A sum of squares for six Majorana fermions with seven couplings

The γᵢ are Hermitian, with γᵢγⱼ + γⱼγᵢ = 2δᵢⱼ, and act on 8 states, of both fermion parities. A string is a Hermitian product such as iγ₁γ₂, and squares to 1. Enclose the lowest eigenvalue E₀ of
  (a) H = −iγ₃γ₄ + iγ₄γ₅ + γ₁γ₃γ₄γ₆ − γ₁γ₄γ₅γ₆ − γ₂γ₃γ₄γ₅ − γ₂γ₃γ₄γ₆ + γ₃γ₄γ₅γ₆
  (b) H = −3iγ₃γ₄ + 4iγ₄γ₅ + 2γ₁γ₃γ₄γ₆ + 4γ₁γ₄γ₅γ₆ + 3γ₂γ₃γ₄γ₅ + 3γ₂γ₃γ₄γ₆ + 2γ₃γ₄γ₅γ₆

Bounds are rounded outwards (lower ones down, upper ones up). Unless stated otherwise, percentages come from the rounded numbers as printed.

(a) Giving each term its own lowest eigenvalue, E₀ ≥ −7. The aim is to write the energy as a constant plus squares A†A, whose means cannot be negative. Take
  A₁ = 8iγ₃γ₄ + 4γ₁γ₃γ₄γ₆ + 3iγ₂γ₅ + 3iγ₂γ₆ − 3iγ₅γ₆
    A₁² = 107 − 64iγ₁γ₆ − 48γ₂γ₃γ₄γ₅ − 48γ₂γ₃γ₄γ₆ + 48γ₃γ₄γ₅γ₆ + 24iγ₁γ₂γ₃γ₄γ₅γ₆
  A₂ = 1 + 2iγ₄γ₅ − 2γ₁γ₄γ₅γ₆ − γ₃γ₅ + 2iγ₁γ₆ − 2iγ₁γ₃γ₅γ₆
    A₂†A₂ = 18 + 12iγ₄γ₅ − 12γ₁γ₄γ₅γ₆ + 16iγ₁γ₆ − 12iγ₃γ₄ + 12γ₁γ₃γ₄γ₆
Let W = A₁² + 4A₂†A₂, and compare it with the energy term by term:
operator | coefficient in W | in 48H
iγ₃γ₄ | 4·(−12) = −48 | −48
iγ₄γ₅ | 4·12 = 48 | 48
γ₁γ₃γ₄γ₆ | 4·12 = 48 | 48
γ₁γ₄γ₅γ₆ | 4·(−12) = −48 | −48
γ₂γ₃γ₄γ₅ | −48 | −48
γ₂γ₃γ₄γ₆ | −48 | −48
γ₃γ₄γ₅γ₆ | 48 | 48
iγ₁γ₆ | −64 + 4·16 = 0 | 0
iγ₁γ₂γ₃γ₄γ₅γ₆ | 24 | 0
1 | 107 + 4·18 = 179 | 0
So 48H = W − 179 − 24iγ₁γ₂γ₃γ₄γ₅γ₆. As ⟨W⟩ ≥ 0 and no string's mean exceeds 1 in size, E₀ ≥ (−179 − 24)/48 = −203/48 ≥ −4.2292.

For an upper bound, start from the state with iγ₃γ₄ = iγ₁γ₆ = 1, iγ₂γ₅ = −1. With c = cos θ and s = sin θ, U = exp(iθG/2) has U†PU = cP + i·sPG if P anticommutes with G. Apply U in turn for
  G = iγ₃γ₅, c₁ = 21/29, s₁ = 20/29
  G = iγ₂γ₆, c₂ = 12/13, s₂ = 5/13
  G = iγ₅γ₆, c₃ = 12/13, s₃ = 5/13
Only products of the fixed strings have nonzero means in the starting state, so ⟨iγ₃γ₄⟩ = c₁ = 21/29, ⟨iγ₄γ₅⟩ = −s₁c₃ = −240/377, ⟨γ₁γ₃γ₄γ₆⟩ = −c₁c₂c₃ = −3024/4901, ⟨γ₁γ₄γ₅γ₆⟩ = s₁c₂ = 240/377, ⟨γ₂γ₃γ₄γ₅⟩ = c₂c₃ = 144/169, ⟨γ₂γ₃γ₄γ₆⟩ = c₂s₃ = 60/169, ⟨γ₃γ₄γ₅γ₆⟩ = −s₂ = −5/13. This gives ⟨H⟩ = −21/29 − 240/377 − 3024/4901 − 240/377 − 144/169 − 60/169 − 5/13 ≤ −4.2060.

Hence −4.2292 ≤ E₀ ≤ −4.2060, a gap of 0.55% of the trial energy's depth below the spectrum's mean (at 0). Numerically (uncertified) E₀ ≈ −4.2121, so the lower bound has 74% of the slack. Of the unrounded lower bound's slack in the ground state, in shares rounded to add up, the squares in turn hold 6%, 94%, and the leftover terms 0%.

(b) Term by term, E₀ ≥ −21. Take
  A₁ = iγ₄γ₅ − 9γ₁γ₄γ₅γ₆ + γ₁γ₂ − 3γ₁γ₃ − iγ₅γ₆ − 5γ₁γ₂γ₃γ₅ + 6γ₁γ₂γ₃γ₆
    A₁†A₁ = 154 + 18iγ₁γ₆ + 12iγ₁γ₂γ₃γ₄γ₅γ₆ − 18γ₂γ₄γ₅γ₆ + 54γ₃γ₄γ₅γ₆ − 18iγ₁γ₄ + 90γ₂γ₃γ₄γ₆ + 108γ₂γ₃γ₄γ₅
  A₂ = 2iγ₃γ₄ + 3iγ₄γ₅ − 3γ₁γ₃γ₄γ₆ + 3γ₁γ₄γ₅γ₆ − 6iγ₁γ₆ − iγ₃γ₆ + γ₁γ₂γ₃γ₅
    A₂² = 69 − 6iγ₁γ₆ + 24γ₁γ₃γ₄γ₆ + 36γ₁γ₄γ₅γ₆ + 6γ₃γ₄γ₅γ₆ − 36iγ₃γ₄ + 6iγ₁γ₄ + 6γ₂γ₄γ₅γ₆ + 36iγ₄γ₅ + 6γ₂γ₃γ₄γ₆
Let W = A₁†A₁ + 3A₂²:
operator | in W | in 36H
iγ₃γ₄ | 3·(−36) = −108 | −108
iγ₄γ₅ | 3·36 = 108 | 144
γ₁γ₃γ₄γ₆ | 3·24 = 72 | 72
γ₁γ₄γ₅γ₆ | 3·36 = 108 | 144
γ₂γ₃γ₄γ₅ | 108 | 108
γ₂γ₃γ₄γ₆ | 90 + 3·6 = 108 | 108
γ₃γ₄γ₅γ₆ | 54 + 3·6 = 72 | 72
iγ₁γ₆ | 18 + 3·(−6) = 0 | 0
iγ₁γ₂γ₃γ₄γ₅γ₆ | 12 | 0
γ₂γ₄γ₅γ₆ | −18 + 3·6 = 0 | 0
iγ₁γ₄ | −18 + 3·6 = 0 | 0
1 | 154 + 3·69 = 361 | 0
So 36H = W − 361 + 36iγ₄γ₅ + 36γ₁γ₄γ₅γ₆ − 12iγ₁γ₂γ₃γ₄γ₅γ₆. Thus E₀ ≥ (−361 − 36 − 36 − 12)/36 = −445/36 ≥ −12.3612.

For an upper bound, start from the state with iγ₂γ₃ = iγ₄γ₅ = iγ₁γ₆ = −1. Apply U in turn for
  G = iγ₅γ₆, c₁ = 12/13, s₁ = 5/13
  G = iγ₂γ₆, c₂ = 24/25, s₂ = −7/25
Then ⟨iγ₃γ₄⟩ = ⟨γ₁γ₃γ₄γ₆⟩ = 0, ⟨iγ₄γ₅⟩ = −c₁ = −12/13, ⟨γ₁γ₄γ₅γ₆⟩ = −c₂ = −24/25, ⟨γ₂γ₃γ₄γ₅⟩ = −c₁c₂ = −288/325, ⟨γ₂γ₃γ₄γ₆⟩ = −s₁ = −5/13, ⟨γ₃γ₄γ₅γ₆⟩ = c₁s₂ = −84/325. This gives ⟨H⟩ = 4·(−12/13) + 4·(−24/25) + 3·(−288/325) + 3·(−5/13) + 2·(−84/325) = −771/65 ≤ −11.8615.

Hence −12.3612 ≤ E₀ ≤ −11.8615, a gap of 4.2% of the trial energy's depth below the spectrum's mean (at 0). Numerically E₀ ≈ −12.0772, so the lower bound has 57% of the slack. The squares hold 17%, 17%, and the leftover terms 66%.